The order of the low levels of NeC¹⁴⁺ at R = 0.25 bohr

Two electrons move in the continuum around fixed nuclei: Ne and C are a distance R apart, where R = 0.25. In atomic units Ĥ = h₁ + h₂ + 1/r₁₂, with h = −∇²/2 − 10/r_Ne − 6/r_C. Energies omit the nuclear repulsion, 60/0.25 = 240. The point group is C∞v, of whose rotations about the z axis only multiples of 45° are used to sort the states. Levels are numbered 1¹Σ⁺, 2¹Σ⁺, … in each sector. How much of their order can be proved?

Bounds are rounded outwards (lower ones down, upper ones up). Gaps come from the printed numbers.

The states of h below −10.6 are counted by the eigenvalues above 1 of its Birman–Schwinger kernel. Expanding that in 1300 Sturmians, with a bound on the rest, shows that eigenvalue number 15 is at most 0.906, so there are only 14: 6×σ + 3×π + δ. Gaussian orbitals |i⟩ approximate those, and 3×σ + 2×π more allow for correlation. Bounds on their residuals prove h ≥ Σ eᵢ|i⟩⟨i| − 10.6(1 − P), where P projects on all 21. These are the main ones used below, with their radius about the centre of charge, their mean inverse distance from each kind of centre (which shows where they sit) and their e:

orbital | √⟨r²⟩ | ⟨1/r_Ne⟩ | ⟨1/r_C⟩ | e
1σ | 0.179 | 9.63 | 4.86 | −75.674
2σ | 0.290 | 4.68 | 6.45 | −40.629
1π | 0.399 | 3.23 | 2.95 | −27.728
3σ | 0.538 | 2.91 | 2.18 | −23.861
4σ | 0.76 | 1.89 | 2.20 | −15.998
5σ | 0.66 | 1.98 | 2.03 | −15.039
2π | 0.69 | 1.82 | 1.85 | −14.482
1δ | 0.74 | 1.66 | 1.62 | −13.653
3π | 0.92 | 1.55 | 1.46 | −12.944

Without repulsion a configuration has its bare energy, the sum of its e. A state with an electron outside P is only known to lie above −75.674 − 10.6 = −86.274, a ceiling on every bound from these orbitals. Bazley's projection restores part of the repulsion: by Cauchy–Schwarz, 1/r₁₂ is at least the operator that is (Q r₁₂ Q)⁻¹ on a set Q of configurations and 0 elsewhere, so that replacement lowers every level. Here Q holds all 441 products, and the true Ĥ in the same space gives upper bounds (11 s). Each gap is relative to the level's distance below the one-electron ion at −75.669.

level | leading configuration (uncertified) | its bare energy | lower | upper | gap
1¹Σ⁺ | (1σ)² over 99% | −75.674 − 75.674 = −151.348 | −145.868 | −145.317 | 0.79%
1³Σ⁺ | 1σ 2σ over 99% | −75.674 − 40.629 = −116.303 | −113.187 | −113.108 | 0.21%
2¹Σ⁺ | 1σ 2σ over 99% | −75.674 − 40.629 = −116.303 | −111.976 | −111.555 | 1.2%
1³Π | 1σ 1π over 99% | −75.674 − 27.728 = −103.402 | −100.696 | −100.611 | 0.34%
1¹Π | 1σ 1π over 99% | −75.674 − 27.728 = −103.402 | −100.315 | −100.080 | 0.96%
2³Σ⁺ | 1σ 3σ over 99% | −75.674 − 23.861 = −99.535 | −97.348 | −97.303 | 0.21%
3¹Σ⁺ | 1σ 3σ 99% | −75.674 − 23.861 = −99.535 | −97.033 | −96.865 | 0.79%
3³Σ⁺ | 1σ 4σ over 99% | −75.674 − 15.998 = −91.672 | −90.104 | −90.028 | 0.53%
4¹Σ⁺ | 1σ 4σ over 99% | −75.674 − 15.998 = −91.672 | −89.966 | −89.807 | 1.1%
4³Σ⁺ | 1σ 5σ over 99% | −75.674 − 15.039 = −90.713 | −88.960 | −88.818 | 1.1%
5¹Σ⁺ | 1σ 5σ over 99% | −75.674 − 15.039 = −90.713 | −88.919 | −88.750 | 1.3%
2³Π | 1σ 2π over 99% | −75.674 − 14.482 = −90.156 | −88.489 | −88.380 | 0.86%
2¹Π | 1σ 2π over 99% | −75.674 − 14.482 = −90.156 | −88.463 | −88.338 | 0.99%
1³Δ | 1σ 1δ over 99% | −75.674 − 13.653 = −89.327 | −87.909 | −87.671 | 2.0%
1¹Δ | 1σ 1δ over 99% | −75.674 − 13.653 = −89.327 | −87.906 | −87.652 | 2.1%
3³Π | 1σ 3π over 99% | −75.674 − 12.944 = −88.618 | −87.243 | −87.172 | 0.62%
3¹Π | 1σ 3π 99% | −75.674 − 12.944 = −88.618 | −87.150 | −87.023 | 1.1%

The same calculation puts every other level at −86.274 or above, so exactly 5·1 + 4·2 + 4·3 + 4·6 = 49 states lie lower, counting each level's spin and spatial degeneracy. The proved order is 1¹Σ⁺ < 1³Σ⁺ < 2¹Σ⁺ < 1³Π < 1¹Π < 2³Σ⁺ < 3¹Σ⁺ < 3³Σ⁺ < 4¹Σ⁺ < {4³Σ⁺, 5¹Σ⁺} < {2³Π, 2¹Π} < {1³Δ, 1¹Δ} < 3³Π < 3¹Π, with overlapping enclosures in braces.

Separate Temple–Lehmann bounds with correlated Gaussians narrow 1¹Σ⁺ to [−145.3313030, −145.3312554], 1³Σ⁺ to [−113.113419, −113.112735], 2¹Σ⁺ to [−111.5771, −111.5757] and 1³Π to [−100.61988, −100.61799].

Where one configuration makes up at least half of both a triplet and a singlet of the same symmetry, the best of these enclosures test Hund's rule. The means are those of the pure configuration in each spin:

configuration | levels | ⟨r₁₂⟩ | ⟨1/r₁₂⟩ | singlet − triplet | lower level
1σ 2σ | 1³Σ⁺, 2¹Σ⁺ | 0.361, 0.288 | 3.21, 4.84 | [1.535635, 1.537719] | triplet
1σ 1π | 1³Π, 1¹Π | 0.419, 0.383 | 2.83, 3.42 | [0.30299, 0.53988] | triplet
1σ 3σ | 2³Σ⁺, 3¹Σ⁺ | 0.519, 0.508 | 2.26, 2.74 | [0.270, 0.483] | triplet
1σ 4σ | 3³Σ⁺, 4¹Σ⁺ | 0.739, 0.735 | 1.64, 1.85 | [0.062, 0.297] | triplet
1σ 5σ | 4³Σ⁺, 5¹Σ⁺ | 0.634, 0.632 | 1.90, 1.99 | [−0.101, 0.210] | undecided
1σ 2π | 2³Π, 2¹Π | 0.667, 0.665 | 1.78, 1.83 | [−0.083, 0.151] | undecided
1σ 1δ | 1³Δ, 1¹Δ | 0.709, 0.709 | 1.65, 1.67 | [−0.235, 0.257] | undecided
1σ 3π | 3³Π, 3¹Π | 0.878, 0.873 | 1.44, 1.58 | [0.022, 0.220] | triplet